Lower bounds from smaller clusters, for charges (−3, +4, +3, −3) of masses (2, 1, 1, 1) in a plane

Four point charges move in a continuous plane, with H = Σ pᵢ²/2mᵢ + Σᵢ<ⱼ qᵢqⱼ/rᵢⱼ and ħ = 1. Particles 1 to 4 have charges −3, +4, +3, −3 and masses 2, 1, 1, 1. E is the bottom of the spectrum, at zero total momentum. Labels such as 12 name groups of particles. Bound E by splitting H.

Bounds are rounded outwards (lower ones down, upper ones up). Gaps, and percentages of them, come from the printed numbers.

If H is split into pieces, E is at least the sum of their ground energies. An attraction −g/r with kinetic energy νk²/2, where the momentum k is conjugate to the separation, has the ground energy −2g²/ν. An isolated pair has ν = 1/mᵢ + 1/mⱼ:
attracting pairs | g | ν | energy alone
12 | 12 | 1.5 | −192
13 | 9 | 1.5 | −108
24 | 12 | 2 | −144
34 | 9 | 2 | −81

Drop the repulsions (14, 23) and divide each particle's kinetic energy equally among its attractions. Rounded down, the pairs get ν₁₂ = ν₁₃ = 0.75; ν₂₄ = ν₃₄ = 1, so E ≥ −2[144/0.75 + 81/0.75 + 144/1 + 81/1] = −1050.00. Better, particle 1 gives 0.64 to 12 and 0.36 to 13; 2 gives 0.68 to 12 and 0.32 to 24; 3 gives 0.57 to 13 and 0.43 to 34; 4 gives 0.68 to 24 and 0.32 to 34. Then ν₁₂ = ν₂₄ = 1; ν₁₃ = ν₃₄ = 0.75, and E ≥ −2[2 × 144/1 + 2 × 81/0.75] = −1008.00.

At zero total momentum p₁ can be eliminated, and any combination Σcₙpₙ with cⱼ − cᵢ = 1 (and c₁ = 0) is conjugate to the separation of i and j. A semidefinite program picks
k₁₂ = p₂ + 0.316p₃ + 0.52p₄, ν₁₂ = 1.246
k₁₃ = 0.239p₂ + p₃ + 0.41p₄, ν₁₃ = 1.074
k₂₄ = −0.343p₂ + 0.161p₃ + 0.657p₄, ν₂₄ = 1.473
k₃₄ = 0.122p₂ − 0.465p₃ + 0.535p₄, ν₃₄ = 1.21
To three decimals, Σνk² is 1.499p₂² + 1.498p₃² + 1.5p₄² + 1.001p₂·p₃ + p₂·p₄ + p₃·p₄, and twice the kinetic energy is 1.5p₂² + 1.5p₃² + 1.5p₄² + p₂·p₃ + p₂·p₄ + p₃·p₄. Unrounded, the latter minus the former is positive semidefinite. So E ≥ −2[144/1.246 + 81/1.074 + 144/1.473 + 81/1.21] ≥ −711.39.

A triple can also keep part of a repulsion. Each takes a positive part of the kinetic form, which fixes its three ν (rounded here, with their shares of the isolated values; the rest of each is spent in triples that lack that pair). Its energy is at least inf (hφ)/φ for its Hamiltonian h and any φ > 0 (Barta). Here log φ is a polynomial of 255 terms in compactified distances, and Bernstein expansions verify the infimum. With optimized shares:
123: potential −5.64/r₁₂ − 7.29/r₁₃ + 7.32/r₂₃, with ν₁₂ = 0.6502 (43%), ν₁₃ = 1.0012 (67%), ν₂₃ = 0.4107 (21%). Its pair 13 alone would have −106.2, and the triple is above −111.170.
124: potential −6.36/r₁₂ − 8.28/r₂₄ + 7.38/r₁₄, with ν₁₂ = 0.8239 (55%), ν₂₄ = 1.2849 (64%), ν₁₄ = 0.2714 (18%). Its pair 24 alone would have −106.7, and the triple is above −124.057.
134: potential −1.71/r₁₃ − 2.7/r₃₄ + 1.62/r₁₄, with ν₁₃ = 0.3346 (22%), ν₃₄ = 0.5515 (28%), ν₁₄ = 0.0650 (4.3%). Its pair 34 alone would have −26.44, and the triple is above −34.838, by a smaller φ of 71 terms.
234: potential −3.72/r₂₄ − 6.3/r₃₄ + 4.68/r₂₃, with ν₂₄ = 0.6171 (31%), ν₃₄ = 1.1756 (59%), ν₂₃ = 0.2171 (11%). Its pair 34 alone would have −67.52, and the triple is above −72.946, by a smaller φ of 107 terms.
So E ≥ −111.170 − 124.057 − 34.838 − 72.946 ≥ −343.02.

From above, 200 correlated Gaussians give E ≤ −292.65, in ball arithmetic. Relative to that energy:
pieces | E ≥ | gap | seconds
pairs, equal shares | −1050.00 | 259% | –
pairs, tuned shares | −1008.00 | 244% | –
pairs, mixed momenta | −711.39 | 143% | 0.03
triples | −343.02 | 17% | 280
Thus −343.02 ≤ E ≤ −292.65, from the row for triples. Triples close 88% of the gap that pairs leave.

The rest is uncertified. The triples' own trial energies add up to −334.04, so up to about 18% of their gap comes from bounding them, and the rest from the splitting. With the repulsions dropped, the best triples would give about −683. In the Gaussian state the repulsion is 101 (14) and 117 (23), or 52% of the pairs' gap of 418.74. Each triple's mean in that state exceeds its bound. The last column is the loss, relative to |E|, of the best splitting without that triple and its copies.
triple | mean | excess, over all copies | loss without it
123 | −97.912 | 13.258 | 16%
124 | −109.784 | 14.273 | 24%
134 | −25.559 | 9.279 | 1.1%
234 | −59.401 | 13.545 | 10%

The relaxations' optimal ⟨1/r⟩, beside the Gaussian state's:
pairs | coupling | pairs' optimum | triples' optimum | Gaussians
12 | −12 | 38.5 | 25 | 26.6
13 | −9 | 33.5 | 19 | 15.4
14 | +9 | dropped | 9.7 | 11.2
23 | +12 | dropped | 8.5 | 9.76
24 | −12 | 32.6 | 19 | 17.2
34 | −9 | 29.8 | 17 | 15.5